H in a slab of width 1.15: a lower bound from the local energy, built term by term

An electron moves at distance r from a nucleus of charge 1 fixed at the origin. A hard wall confines it to −0.15 ≤ z ≤ 1. E is the ground-state energy. In atomic units
  H = −∇²/2 + V, with V = −1/r.
A large variational calculation gives E ≈ 2.97549 (computed). The task is to prove a lower bound without a basis set.

The configurations are |z| ≤ r with −0.15 ≤ z ≤ 1. The lowest state is unique and has no nodes, so it is a function of r and z. With Δ = ∇²,
  |∇r|² = 1, |∇z|² = 1, ∇r·∇z = z/r, Δr = 2/r, Δz = 0.

The local energy of φ = exp(−S) is
  W = Hφ/φ = V + ΔS/2 − |∇S|²/2.
For any state ψ of this form, integration by parts gives ⟨ψ|H − W|ψ⟩ = ∫|∇ψ − ψ∇φ/φ|²/2 ≥ 0, so E ≥ inf W (Barta's inequality). Here S must be finite inside the region. It may have cusps, but no kink across a surface, which would add a delta function to W. W is concave in the coefficients of S, so optimizing them is a convex problem with one constraint for each configuration, and only a few constraints are active. Adding a multiple of f to S changes W at the rate Δf/2 − ∇S·∇f. It can raise the best bound by at most its coefficient times the sum of these rates, weighted by the active constraints' Lagrange multipliers. Limits are for ε → 0⁺. Where W diverges, the constraint is that its leading coefficient is not negative, and the rates are those of that coefficient. The rates use the printed coefficients. Multipliers and optimized values are only computed. The multipliers add up to 1, apart from those where W diverges, and negligible ones are left out. “Proved” means that W ≥ the bound, with its denominators cleared, was verified rigorously for all configurations by Bernstein subdivision. Proved bounds are rounded down, and the gaps and their percentages come from the bounds and E as printed.

Start with S = αr + βz + γ ln(0.15 + z) + δ ln(1 − z), for which
  W = (α − 1)/r − α²/2 − δ/(2(1 − z)²) − γ/(2(0.15 + z)²) − (β − δ/(1 − z) + γ/(0.15 + z))²/2 − αz(β − δ/(1 − z) + γ/(0.15 + z))/r.
With δ = −1, γ = −0.85, β = −0.5 and α = 1.05, E ≥ 2.05 is proved, which leaves a gap of 0.93 to the computed E.
At the optimum, the active constraints are:
  (1) r = 1/ε + 0.32, z = 0.32 (far away, at 90° to +z): multiplier 0.6
  (2) r = 0.68, z = 0.68 (along +z): multiplier 0.35
  (3) r = 0.035, z = −0.035 (along −z): multiplier 0.05
  (4) r = 1, z = 1 − ε (at the wall, along +z): ε²W → −δ²/2 − δ/2, multiplier 1.2
Constraint (1) lies on r = 1/ε + z, where
  W → −α²/2 − δ/(2(1 − z)²) − γ/(2(0.15 + z)²) − (β − δ/(1 − z) + γ/(0.15 + z))²/2.

Each new term comes from a scan of simple ones, with constants sized from the variational wave function. Every candidate in turn is added, with all the coefficients roughly optimized, and one is picked by how much of the gap it closes, with a penalty for a long Δf. The other candidates shown are sampled afterwards, favouring those that gain, but leaving out any that beat it or nearly tie. Pairs of the candidates shown are tried too, though some may be skipped. A pair is kept only if it looks clearly better than those tried that include the term picked and have no tiny coefficient. The search also tries dropping a term that it added earlier, or changing any constant in it. These tries are reported only when they are adopted.

Round 1. About 55 candidates are tried for a term ηf, including these:
  f = z/(0.3 + r)², Δf = 6z/(0.3 + r)⁴ − 8z/(r(0.3 + r)³).
  f = 1/(0.5 + r + z), Δf = −2/(r(0.5 + r + z)²) + 4/(0.5 + r + z)³ + 4z/(r(0.5 + r + z)³).
  f = z/(5 + r²), Δf = 8r²z/(5 + r²)³ − 10z/(5 + r²)².
  f = z²/(0.3 + r)², Δf = 2/(0.3 + r)² − 12z²/(r(0.3 + r)³) + 6z²/(0.3 + r)⁴.
  f = z⁴/(0.3 + r)², Δf = 12z²/(0.3 + r)² − 20z⁴/(r(0.3 + r)³) + 6z⁴/(0.3 + r)⁴.
  f = ln(0.5 + r²), Δf = 6/(0.5 + r²) − 4r²/(0.5 + r²)².
  f = z²/(3 + r)², Δf = 2/(3 + r)² − 12z²/(r(3 + r)³) + 6z²/(3 + r)⁴.
With all the coefficients optimized again:
  f | rates at (1), (2), (3), (4) | weighted sum | best η | bound
  z/(0.3 + r)² | 0, −0.97, 150, 0 | 7.2 | 0.055 | 2.27
  1/(0.5 + r + z) | 0, 1.7, −110, 0 | −4.9 | −0.10 | 2.31
  z/(5 + r²) | 0, −0.51, 1.6, 0 | −0.099 | −1.9 | 2.19
  z²/(0.3 + r)² | 0, −2.9, −0.84, 0 | −1.1 | −0.51 | 2.36
  z⁴/(0.3 + r)² | 0, −2.0, 0.043, 0 | −0.70 | −0.22 | 2.21
  ln(0.5 + r²) | 0, −1.6, 4.9, 0 | −0.32 | −0.084 | 2.11
  z²/(3 + r)² | 0, −0.22, 0.041, 0 | −0.075 | −3.5 | 2.27
Keep z²/(0.3 + r)², so that S = αr + βz + γ ln(0.15 + z) + δ ln(1 − z) + ηz²/(0.3 + r)².
With η = −0.5, δ = −1, γ = −0.99, β = −0.14 and α = 1.122, E ≥ 2.33 is proved, which leaves a gap of 0.65.
At the optimum, the active constraints are:
  (1) r = 1.35, z = 0.44 (at 71° to +z): multiplier 0.6
  (2) r = 1/ε + 0.39, z = 0.39 (far away, at 90° to +z): multiplier 0.32
  (3) r = 0.033, z = −0.033 (along −z): multiplier 0.04
  (4) r = 0.9, z = 0.9 (along +z): multiplier 0.04
  (5) r = 0.15, z = ε − 0.15 (at the wall, along −z): ε²W → −γ²/2 − γ/2, multiplier 0.55
Constraint (3) lies on r = −z, where
  W = (1 − α)/z − δ/(2(1 − z)²) + 100η/(3 − 10z)² + 6000ηz/(3 − 10z)³ + 30000ηz²/(3 − 10z)⁴ − γ/(2(0.15 + z)²) − (α − β + δ/(1 − z) − 200ηz/(3 − 10z)² − 2000ηz²/(3 − 10z)³ − γ/(0.15 + z))²/2.

Round 2. About 50 candidates are tried for a term ζf, including these:
  f = z/(0.5 + r²), Δf = 8r²z/(0.5 + r²)³ − 10z/(0.5 + r²)².
  f = z²/(2 + r²), Δf = 2/(2 + r²) − 14z²/(2 + r²)² + 8r²z²/(2 + r²)³.
  f = ln(0.5 + r + z), Δf = 4/(r(1 + 2r + 2z)²).
  f = r², Δf = 6. It makes ε²W → −2ζ² at r = 1/ε, z = 0, so ζ = 0.
  f = ln(0.1 + z²), Δf = 2/(0.1 + z²) − 4z²/(0.1 + z²)².
  f = z/(0.3 + r)².
  f = z³/(0.3 + r)², Δf = 6z/(0.3 + r)² − 16z³/(r(0.3 + r)³) + 6z³/(0.3 + r)⁴.
With all the coefficients optimized again:
  f | rates at (1), (2), (3), (4), (5) | weighted sum | best ζ | bound
  z/(0.5 + r²) | 0.011, 0, 18, 0.46, 0 | 0.75 | 0.14 | 2.42
  z²/(2 + r²) | 0.19, 0, 0.22, −4.7, 0 | −0.065 | no gain (meaning under about 1% of what is left to gain)
  ln(0.5 + r + z) | −0.49, 0, 61, −8.5, 0 | 1.8 | 0.12 | 2.45
  ln(0.1 + z²) | −1.6, 0.21, 4.1, −20, 0 | −1.5 | −0.10 | 2.44
  z/(0.3 + r)² | 0.035, 0, 160, 2.4, 0 | 6.5 | 0.027 | 2.48
  z³/(0.3 + r)² | 0.41, 0, −0.43, −9.2, 0 | −0.14 | no gain
Keep z/(0.3 + r)², so that S = αr + βz + γ ln(0.15 + z) + δ ln(1 − z) + ηz²/(0.3 + r)² + ζz/(0.3 + r)².
With ζ = 0.03, η = −0.26, δ = −1, γ = −1, β = −0.17 and α = 1, E ≥ 2.47 is proved, which leaves a gap of 0.51.
At the optimum, the active constraints are:
  (1) r = 1/ε + 0.37, z = 0.37 (far away, at 90° to +z): multiplier 0.5398
  (2) r = 1.15, z = 0.46 (at 66° to +z): multiplier 0.42
  (3) r = 0.78, z = 0.78 (along +z): multiplier 0.04
  (4) r = 0.0003, z = −0.0003 (along −z): multiplier 0.0002
  (5) r = 0.15, z = ε − 0.15 (at the wall, along −z): ε²W → −γ²/2 − γ/2, multiplier 2.9
  (6) r = 1, z = 1 − ε (at the wall, along +z): ε²W → −δ²/2 − δ/2, multiplier 2.6
Constraint (3) lies on r = z, where
  W = (α − 1)/z − δ/(2(1 − z)²) + η/(0.3 + z)² − 4ζ/(0.3 + z)³ − 6ηz/(0.3 + z)³ + 3ζz/(0.3 + z)⁴ + 3ηz²/(0.3 + z)⁴ − γ/(2(0.15 + z)²) − (α + β − δ/(1 − z) + ζ/(0.3 + z)² + 2ηz/(0.3 + z)² − 2ζz/(0.3 + z)³ − 2ηz²/(0.3 + z)³ + γ/(0.15 + z))²/2.

Round 3. About 50 candidates are tried for a term κf, including these:
  f = r²/(0.3 + r), Δf = 6/(0.3 + r) − 6r/(0.3 + r)² + 2r²/(0.3 + r)³.
  f = ln(0.5 + z²), Δf = 2/(0.5 + z²) − 4z²/(0.5 + z²)².
  f = ln(0.2 + z²), Δf = 2/(0.2 + z²) − 4z²/(0.2 + z²)².
  f = z⁴/(3 + r)², Δf = 12z²/(3 + r)² − 20z⁴/(r(3 + r)³) + 6z⁴/(3 + r)⁴.
With all the coefficients optimized again:
  f | rates at (1), (2), (3), (4), (5), (6) | weighted sum | best κ | bound
  r²/(0.3 + r) | −1, −0.099, −2.6, 10, 0, 0 | −0.68 | −0.090 | 2.51
  ln(0.5 + z²) | 1.5, 0.11, −6.0, 2.0, 0, 0 | 0.62 | 0.42 | 2.63
  ln(0.2 + z²) | 1.7, −0.86, −8.7, 5.0, 0, 0 | 0.21 | no gain
  z⁴/(3 + r)² | 0, 0.062, −0.33, 0.000000060, 0, 0 | 0.013 | no gain
Keep ln(0.5 + z²), so that S = αr + βz + γ ln(0.15 + z) + δ ln(1 − z) + ηz²/(0.3 + r)² + ζz/(0.3 + r)² + κ ln(0.5 + z²).
With κ = 0.42, ζ = 0.06, η = −0.3, δ = −1, γ = −0.93, β = −0.92 and α = 1.04, E ≥ 2.61 is proved, which leaves a gap of 0.37.
At the optimum, the active constraints are:
  (1) r = 1.14, z = 0.51 (at 63° to +z): multiplier 0.791
  (2) r = 1/ε + 0.38, z = 0.38 (far away, at 90° to +z): multiplier 0.14
  (3) r = 1/ε + 0.04, z = 0.04 (far away, at 90° to +z): multiplier 0.05
  (4) r = 0.03, z = 0.03 (along +z): multiplier 0.01
  (5) r = 0.09, z = −0.09 (along −z): multiplier 0.009
  (6) r = 1, z = 1 − ε (at the wall, along +z): ε²W → −δ²/2 − δ/2, multiplier 2.8

Round 4. About 50 candidates are tried for a term νf, including these:
  f = rz, Δf = 4z/r. It makes ε²W → −ν²/2 at r = 1/ε, z = 0, so ν = 0.
  f = z³/(3 + r), Δf = 6z/(3 + r) − 8z³/(r(3 + r)²) + 2z³/(3 + r)³.
  f = ln(0.5 + r² − z²), Δf = 8/(1 + 2r² − 2z²)².
  f = ln(0.5 + r + z).
  f = ln(0.2 + z²).
  f = z⁴/(3 + r)².
  f = r²/(0.3 + r).
With all the coefficients optimized again:
  f | rates at (1), (2), (3), (4), (5), (6) | weighted sum | best ν | bound
  z³/(3 + r) | 0.23, 0, 0, 0.033, 0.042, 0 | 0.18 | 0.15 | 2.66
  ln(0.5 + r² − z²) | −0.85, 0, 0, 4, 4, 0 | −0.60 | −0.042 | 2.65
  ln(0.5 + r + z) | −0.73, 0, 0, 66, 22, 0 | 0.28 | 0.029 | 2.64
  ln(0.2 + z²) | −1.7, 1.7, 6.7, 6.0, −9.6, 0 | −0.80 | −0.10 | 2.69
  z⁴/(3 + r)² | 0.066, 0, 0, 0.00062, −0.000032, 0 | 0.052 | 0.58 | 2.66
  r²/(0.3 + r) | −0.22, −1.0, −1.0, 8.9, −0.56, 0 | −0.28 | −0.18 | 2.65
Keep ln(0.2 + z²), so that S = αr + βz + γ ln(0.15 + z) + δ ln(1 − z) + ηz²/(0.3 + r)² + ζz/(0.3 + r)² + κ ln(0.5 + z²) + ν ln(0.2 + z²).
With ν = −0.1, κ = 0.48, ζ = 0.05, η = −0.37, δ = −1, γ = −0.97, β = −0.672 and α = 1.025, E ≥ 2.68 is proved, which leaves a gap of 0.30.
At the optimum, the active constraints are:
  (1) r = 1.16, z = 0.52 (at 63° to +z): multiplier 0.566
  (2) r = 1/ε + 0.2, z = 0.2 (far away, at 90° to +z): multiplier 0.29
  (3) r = 0.81, z = 0.81 (along +z): multiplier 0.09
  (4) r = 0.06, z = 0.03 (at 60° to +z): multiplier 0.05
  (5) r = 0.1, z = −0.1 (along −z): multiplier 0.004
  (6) r = 1, z = 1 − ε (at the wall, along +z): ε²W → −δ²/2 − δ/2, multiplier 1.1

Round 5. About 50 candidates are tried for a term τf, including these:
  f = ln(0.5 + r + z).
  f = z²/(2 + r²).
  f = 1/(0.5 + r + z).
  f = ln(5 + r² − z²), Δf = 20/(5 + r² − z²)².
  f = z/(5 + r²).
  f = r². It makes ε²W → −2τ² at r = 1/ε, z = 0, so τ = 0.
With all the coefficients optimized again:
  f | rates at (1), (2), (3), (4), (5), (6) | weighted sum | best τ | bound
  ln(0.5 + r + z) | −0.78, 0, −4.5, 34, 20, 0 | 0.93 | 0.064 | 2.718
  z²/(2 + r²) | 0.013, 0, −2.5, 0.63, −1.5, 0 | −0.19 | −0.58 | 2.736
  1/(0.5 + r + z) | 0.50, 0, 2.3, −50, −40, 0 | −2.2 | −0.049 | 2.732
  ln(5 + r² − z²) | −0.056, 0, 0.4, 0.38, 0.4, 0 | 0.025 | no gain
  z/(5 + r²) | −0.13, 0, −0.79, 0.85, 4.0, 0 | −0.086 | −0.60 | 2.723
Some of their pairs, including the one that looked best, as τf + ξg:
  f | g | best τ, ξ | bound
  z²/(2 + r²) | 1/(0.5 + r + z) | −0.31, −0.038 | 2.749
  1/(0.5 + r + z) | z/(5 + r²) | −0.16, −2.7 | 2.785
  ln(0.5 + r + z) | ln(5 + r² − z²) | 0.13, 0.43 | 2.739
  z²/(2 + r²) | ln(5 + r² − z²) | −0.58, −0.025 | 2.737
Keep 1/(0.5 + r + z) and z/(5 + r²), so that S = αr + βz + γ ln(0.15 + z) + δ ln(1 − z) + ηz²/(0.3 + r)² + ζz/(0.3 + r)² + κ ln(0.5 + z²) + ν ln(0.2 + z²) + τ/(0.5 + r + z) + ξz/(5 + r²).
With ξ = −2.7, τ = −0.16, ν = −0.1, κ = 0.46, ζ = 0.087, η = −0.22, δ = −1, γ = −0.984, β = −0.28 and α = 0.85, E ≥ 2.778 is proved, which leaves a gap of 0.20.

In all, S = 0.85r − 0.28z − 0.984 ln(0.15 + z) − ln(1 − z) − 0.22z²/(0.3 + r)² + 0.087z/(0.3 + r)² + 0.46 ln(0.5 + z²) − 0.1 ln(0.2 + z²) − 0.16/(0.5 + r + z) − 2.7z/(5 + r²)
gives E ≥ 2.778. The gap is 21% of the first one. Optimized, all the terms give 2.785, and leaving out one that was added earlier would give:
  without z²/(0.3 + r)²: 2.66
  without z/(0.3 + r)²: 2.72
  without ln(0.5 + z²): 2.60
  without ln(0.2 + z²): 2.72
  without 1/(0.5 + r + z): 2.72